The transverse-field Ising model on a 10-site fragment of the face-centred cubic lattice, at Γ = 1

With Pauli matrices on 10 sites, H = C − Γ Σ Xᵢ and C = Σ J ZᵢZⱼ over 19 bonds:
J = 1 on the path 1–2–…–5, the path 6–7–…–10, 2–4, 2–5, 3–6, 3–7, 4–6, 4–7, 4–8, 5–7, 5–8, 6–9, 7–9
Bound the lowest energy E₀.

Bounds are rounded outwards (lower ones down, upper ones up), and the values g(b) are rounded down before they are summed. Errors come from the printed bounds.

C is least, −11, in 2 configurations, such as {1,3,4,5,9} down, which frustrates 3–4, 4–5, 6–7, 7–8. So −11 − 10×1 = −21 ≤ E₀ ≤ −11. Give each site half of its bonds' energy, of size at most ½Σ|J|. Xᵢ anticommutes with that, so E₀ ≥ −2×√(1² + 0.5²) − 6×√(1² + 2²) − 2×√(1² + 3²) ≥ −21.978. That ignores frustration. Sharing out only 0.35C, and bounding the rest by C's minimum, E₀ ≥ −0.65×11 − 2×√(1² + 0.175²) − 6×√(1² + 0.7²) − 2×√(1² + 1.05²) ≥ −19.405.

No off-diagonal element is positive, so E₀ ≥ min Hψ/ψ over configurations, for any ψ > 0 (Barta). Take ψ = r^(C/2) with r = 0.74. If flipping site i raises C by 2bᵢ, then Hψ/ψ = Σ g(bᵢ) with g(b) = −b/2 − 0.74ᵇ, which is at least −3.165 at b = 6, −2.3 at 4, −1.548 at 2, −1.24 at 1, −1 at 0, −0.852 at −1, −0.827 at −2, −1.335 at −4, −3.09 at −6. The worst configuration at each value of C:
C | configurations | down spins of the worst | Hψ/ψ
−11 | 2 | {1,3,4,5,9} | 2g(4) + 6g(2) + 2g(1) ≥ −16.368
−9 | 6 | {2,6,7,8} | g(4) + 7g(2) + g(1) + g(−1) ≥ −15.228
−7 | 36 | {1,3,5,9} | 3g(4) + g(2) + 2g(1) + 3g(0) + g(−2) ≥ −14.755
−5 | 124 | {2,6,8} | 3g(4) + g(1) + 4g(0) + g(−1) + g(−2) ≥ −13.819
−3 | 200 | {1,4,9} | g(6) + g(4) + 2g(1) + 3g(0) + 3g(−2) ≥ −13.426
−1 | 198 | {2,7} | g(6) + g(4) + g(1) + 2g(0) + g(−1) + 4g(−2) ≥ −12.865
1 | 172 | {1,3,9} | 2g(4) + 2g(1) + 2g(0) + 2g(−2) + 2g(−4) ≥ −13.404
3 | 130 | {2,9} | 2g(4) + 2g(1) + 4g(−2) + 2g(−4) ≥ −13.058
5 | 66 | {1,4} | g(6) + g(1) + g(0) + g(−1) + 4g(−2) + 2g(−4) ≥ −12.235
7 | 34 | {2…7,9} | g(4) + 2g(1) + g(0) + 2g(−2) + 4g(−4) ≥ −12.774
9 | 28 | {1,9} | g(4) + 2g(1) + 3g(−2) + 3g(−4) + g(−6) ≥ −14.356
11 | 16 | {2} | g(4) + g(1) + g(−1) + 2g(−2) + 4g(−4) + g(−6) ≥ −14.476
13 | 4 | {1,2} | g(2) + 2g(−1) + 2g(−2) + 4g(−4) + g(−6) ≥ −13.336
15 | 2 | {2…9} | 2g(1) + 2g(−2) + 4g(−4) + 2g(−6) ≥ −15.654
17 | 4 | {1} | g(1) + g(−1) + g(−2) + 5g(−4) + 2g(−6) ≥ −15.774
19 | 2 | {} | 2g(−1) + 6g(−4) + 2g(−6) ≥ −15.894
So Barta's bound is E₀ ≥ −16.368.

The eigenvector certifies −13.76691 ≤ E₀ ≤ −13.76690. It has mean X ≈ 0.58, and weight ≈ 0.38 on the 2 minima of C. Optimized Barta and Rayleigh bounds, with sizes counted after symmetry, and errors from that upper end relative to the 2.7669 that it gains below −11:
  log ψ ∝ C (1 parameter): −16.336 (93%) and −13.239 (19%)
  a weight per bond (7 parameters): −14.858 (39%) and −13.513 (9.2%)
  + ZᵢZⱼ at distance 2 (13 parameters): −14.129 (13%) and −13.705 (2.2%)
  + all ZᵢZⱼ (18 parameters): −14.051 (10%) and −13.731 (1.3%)
  + any function of each bᵢ (26 parameters): −13.896 (4.7%) and −13.750 (0.61%)
Minimizing ⟨H⟩ subject only to ⟨O†O⟩ ≥ 0 needs no enumeration. It gives −14.201 (16%; 58 moments) with O spanned by 1 and single Paulis, −14.201 (16%; 129 moments) with bond ZZ too and −13.805 (1.4%; 787 moments, 0.5 s) with all bond strings.

The two simple lower bounds at other fields, each retuned, with wC shared out among the sites and the rest bounded by C's minimum:
Γ | w | anticommutation ≥ | r | Barta ≥ | E₀ ≤
0.25 | 0.1 | −13.12 | 0.566 | −11.82 | −11.17
3 | 1 | −36.21 | 0.8696 | −33.27 | −31.28
10 | 1 | −102.10 | 0.9536 | −101.18 | −100.43